A spin glass with unequal bonds on the triangular lattice, repeating every 9 sites

The infinite triangular lattice consists of the integer points (x, y), with metric R² = x² + xy + y². Spins σ = ±1 have H = −Σ J σσ′, with bonds on the pairs at R² = 1. The couplings have periods (3,0) and (0,3). Counting x from 0 along each row, the rows y = 0 to 2 of a cell are abc, def, ghi. Two letters name a bond, which may cross into the next cell. Unless listed, J = 1.

Sample 1: J = −1 on bd, ci, df, eg, fi, gi; J = −2 on bc; J = 2 on ad, bh, cf, de, dg, di; J = −3 on ac, be; J = 3 on ab, af, bi.
Sample 2: J = −1 on be, di; J = −2 on ah; J = 2 on ac, ag, ce, eh; J = −3 on ab, ad, hi; J = 3 on af, ci, de, df.
Sample 3: J = −1 on bc, cg, dg; J = 2 on bi, cf, de, fh, fi, gh; J = −3 on ac; J = 3 on ad, be, bh, ce, ci.
Sample 4: J = −1 on ab, ad, di; J = 2 on ag, ce, cg; J = −3 on df; J = 3 on ac, bc, ci, de, ef, eg, gh, hi.

Bound each sample's ground-state energy per cell, E₀, over all configurations of the infinite lattice.

Per cell, E = −S + 2W, where S is the sum of the strengths |J|, and W is that sum over the broken (positive) terms. A loop with a negative product of J is frustrated: it must break a bond. If such loops are weighted so that those through each term add to at most its strength, their total weight is at most W. Those tried here repeat no letter, and loops must close in the infinite lattice.

Sample 1 has S = 44. Its shortest candidates have 3 terms (abd, acf, acg, adf, deg, dgi, egh, fhi), and the best weights give W ≥ 8. Breaking ag, bd, cf, df, eg, fh, gi in every cell would pay for these, but gives adif no break. Allowing up to 4 terms (22 candidates) gives 9.
The certificate puts weight 2 on acf; 1 on abd, dgi, egh, fhi, abed, acef, cgdi. So E₀ ≥ −44 + 2·9 = −26.
Setting σ = +1 only on a, b, f, and reversing all spins with each step of (0,3), breaks ad, cf, cg, ef, eg, fh, gi, so W = 9 and E₀ = −26. The shortest loops proved 89% of W. A ground state can break terms with spare strength only at zero density, and here these are ab, ag, ah, bc, be, bh, bi, de, df.

Sample 2 has S = 46. Its shortest candidates have 3 terms (adf, agh, bce, bde, bhi, dfi, dgi, fhi), and the best weights give W ≥ 8. Breaking be, bh, df, dg, fh, gh in every cell would pay for these, but gives ageh no break. Allowing up to 4 terms (22 candidates) gives 9.
The certificate puts weight 3 on adf; 1 on agh, bhi, bde, dgi, fhi, ageh. So E₀ ≥ −46 + 2·9 = −28.
Setting σ = +1 only on a, i, and reversing all spins with each step of (3,0) or (0,3), breaks ah, be, bh, df, di, fi, so W = 9 and E₀ = −28. The shortest loops proved 89% of W. Strength is spare on ab, ac, bc, ce, cf, cg, ci, de, ef, eh, hi.

Sample 3 has S = 45. Its shortest candidates have 3 terms (acf, bce, bci, cgi, deg, dgi), and the best weights give W ≥ 4. Breaking af, bc, cg, dg in every cell would pay for these, but gives acfd no break. Allowing up to 4, 5 terms (16, 38 candidates) gives 5, 6.
The certificate puts weight 1 on bci, cgi, deg, acfd, acef, acfid. So E₀ ≥ −45 + 2·6 = −33.
Setting σ = +1 on the whole cell breaks ac, bc, cg, dg, so W = 6 and E₀ = −33. The shortest loops proved 67% of W. Strength is spare on ab, ad, ag, ah, bd, be, bh, bi, ce, ci, de, eh, fh, fi, gh, hi.

Sample 4 has S = 48. Its shortest candidates have 3 terms (abh, dgi), and the best weights give W ≥ 2. Breaking ab, dg in every cell would pay for these, but gives adbh no break. Allowing up to 4, 5, 6 terms (8, 26, 88 candidates) gives 3, 19/4, 6.
The certificate puts weight 1 on degi, abihg, adecih, afdbhg, cgdfhi, cgedfi. So E₀ ≥ −48 + 2·6 = −36.
Setting σ = +1 on the whole cell breaks ab, ad, df, di, so W = 6 and E₀ = −36. The shortest loops proved 33% of W. Strength is spare on ac, bc, be, ce, cf, ef, eg, eh, gh.

All this took 0.1 s.